3 + 7 unequal charges on the sphere S² with the Coulomb repulsion 1/r

10 classical particles lie on the unit sphere in ℝ³: 3 of kind A with charge q = 1 and 7 of kind B with charge q = 4. A pair at chord distance r has the energy qq′ times 1/r. Enclose the lowest total energy E₀.

Bounds are rounded outwards (lower ones down, upper ones up). Unless stated otherwise, gaps come from the printed bounds.

With t = x·y = 1 − r²/2, two unit charges have f(t) = 1/(2 − 2t)^(1/2). The zonal polynomials of S² are P₁ = t, P₂ = (3t² − 1)/2, P₃ = (5t³ − 3t)/2, P₄ = (35t⁴ − 30t² + 3)/8, … By the addition theorem, Σ_ij z_i z_j P_k(t_ij) ≥ 0 for any weights z.

First take z = q. Then any h = Σ c_k P_k ≤ f with c₁, c₂, … ≥ 0 gives E₀ ≥ [961c₀ − 115h(1)]/2, as Σq = 31 and Σq² = 115. That is the Delsarte–Yudin problem for M = 961/115 ≈ 8.357 equal particles. If their low multipoles vanished, a particle's partners would have Σ t^j = M⟨t^j⟩ − 1, with the uniform average ⟨t^j⟩, that is −1, 1.7855, −1, 0.6713, … The best h of degree m touches f at the nodes t of their Gauss or Radau rule, with weights w, and proves 57.5 Σ w f. The table uses the unrounded t and w.
m | t (w) | f(t) | lower bound
1 | −0.136 (7.36) | 0.6635 | 280.6
2 | −1 (1.7), 0.124 (5.66) | 0.5000, 0.7553 | 294.55
3 | −0.712 (2.96), 0.253 (4.39) | 0.5404, 0.8182 | 298.74

A single h touches f at the same t for all pairs, whatever their charges. Instead give pairs of the kinds a and b their own h_ab = c_ab + Σ G_k[a, b] P_k ≤ f. If the matrices G_k are positive semidefinite, each multipole term T_k = ½ Σ_ij q_i q_j G_k[a_i, a_j] P_k(t_ij) is nonnegative, and E is a constant plus Σ_pairs qq′(f − h_ab) + Σ T_k. A certificate of degree 4, checked in interval arithmetic, is
h_AA = 0.85001 + 0.643 P₁ + 0.4491 P₂ + 0.3036 P₃ + 0.1474 P₄
h_AB = 0.83301 + 0.5357 P₁ + 0.2947 P₂ + 0.129 P₃ + 0.0267 P₄
h_BB = 0.80057 + 0.4464 P₁ + 0.1934 P₂ + 0.0549 P₃ + 0.0049 P₄
The G_k pass an exact positivity test, with determinants 6.1×10⁻⁵, 7.9×10⁻⁶, 2.7×10⁻⁵, 9.4×10⁻⁶. The constant is qq′c_ab for each pair, less ½q² Σ_k G_k[a, a] for each particle:
E₀ ≥ 3 × 0.85001 + 84 × 0.83301 + 336 × 0.80057 − 1.5 × 1.5431 − 56 × 0.6996 = 300.02214.

Semidefinite programs give the best certificates. The middle columns are the dual optimum's nearest shell with at least 0.05 partners, as t (partners), and are uncertified.
degree | A around A | A around B | B around B | lower bound | seconds
1 | 0.056 (2) | −0.046 (3) | −0.16 (6) | 280.8 | 0.04
2 | 0.407 (2) | 0.261 (2.2) | 0.082 (4.68) | 295.03 | 0.07
4 | 0.739 (0.51) | 0.483 (1.57) | 0.178 (3.83) | 300.044 | 0.1
5 | 0.74 (0.32) | 0.489 (1.58) | 0.175 (3.84) | 300.060 | 0.2
9 | −0.145 (0.17) | 0.493 (1.63) | 0.189 (3.62) | 300.190 | 0.3
16 | −0.238 (1.2) | 0.491 (1.64) | 0.191 (3.6) | 300.192 | 0.6

The best of 800 numerical descents (point group C3v) has its nearest pairs in these ranges (up to four in a row).
pairs | t (partners) | energy of all such pairs
A around A | −0.26 (2) | 1.891
A around B | 0.53 (0.86), 0.4 (0.86), −0.61 (0.86), −0.81 (0.43) | 66.523
B around B | 0.22 to 0.19 (3.43), −0.43 (0.86), −0.68 (0.86), −0.87 (0.86) | 231.923
So 300.192 ≤ E₀ ≤ 300.337. Relative to the correlation energy (the 122.7 saved over random positions), the gap is 1.3% with a single h of degree 3, and with matrices 16% at degree 1, 4.3% at 2, 0.24% at 4, 0.23% at 5, 0.12% at 9 and 0.12% at 16.

From unrounded values, the last gap comes from f − h on AB pairs (39%), T₆ (25%), T₇ (12%), T₃ (8%) and other terms, each no larger (16% in all). In the degree-16 certificate, the top eigenvectors of G₁, G₂, …, times the charges, weight a B 3.3, 2.59, 1.67, 0.66, −0.19, −1.07 times as much as an A, against the charge ratio 4.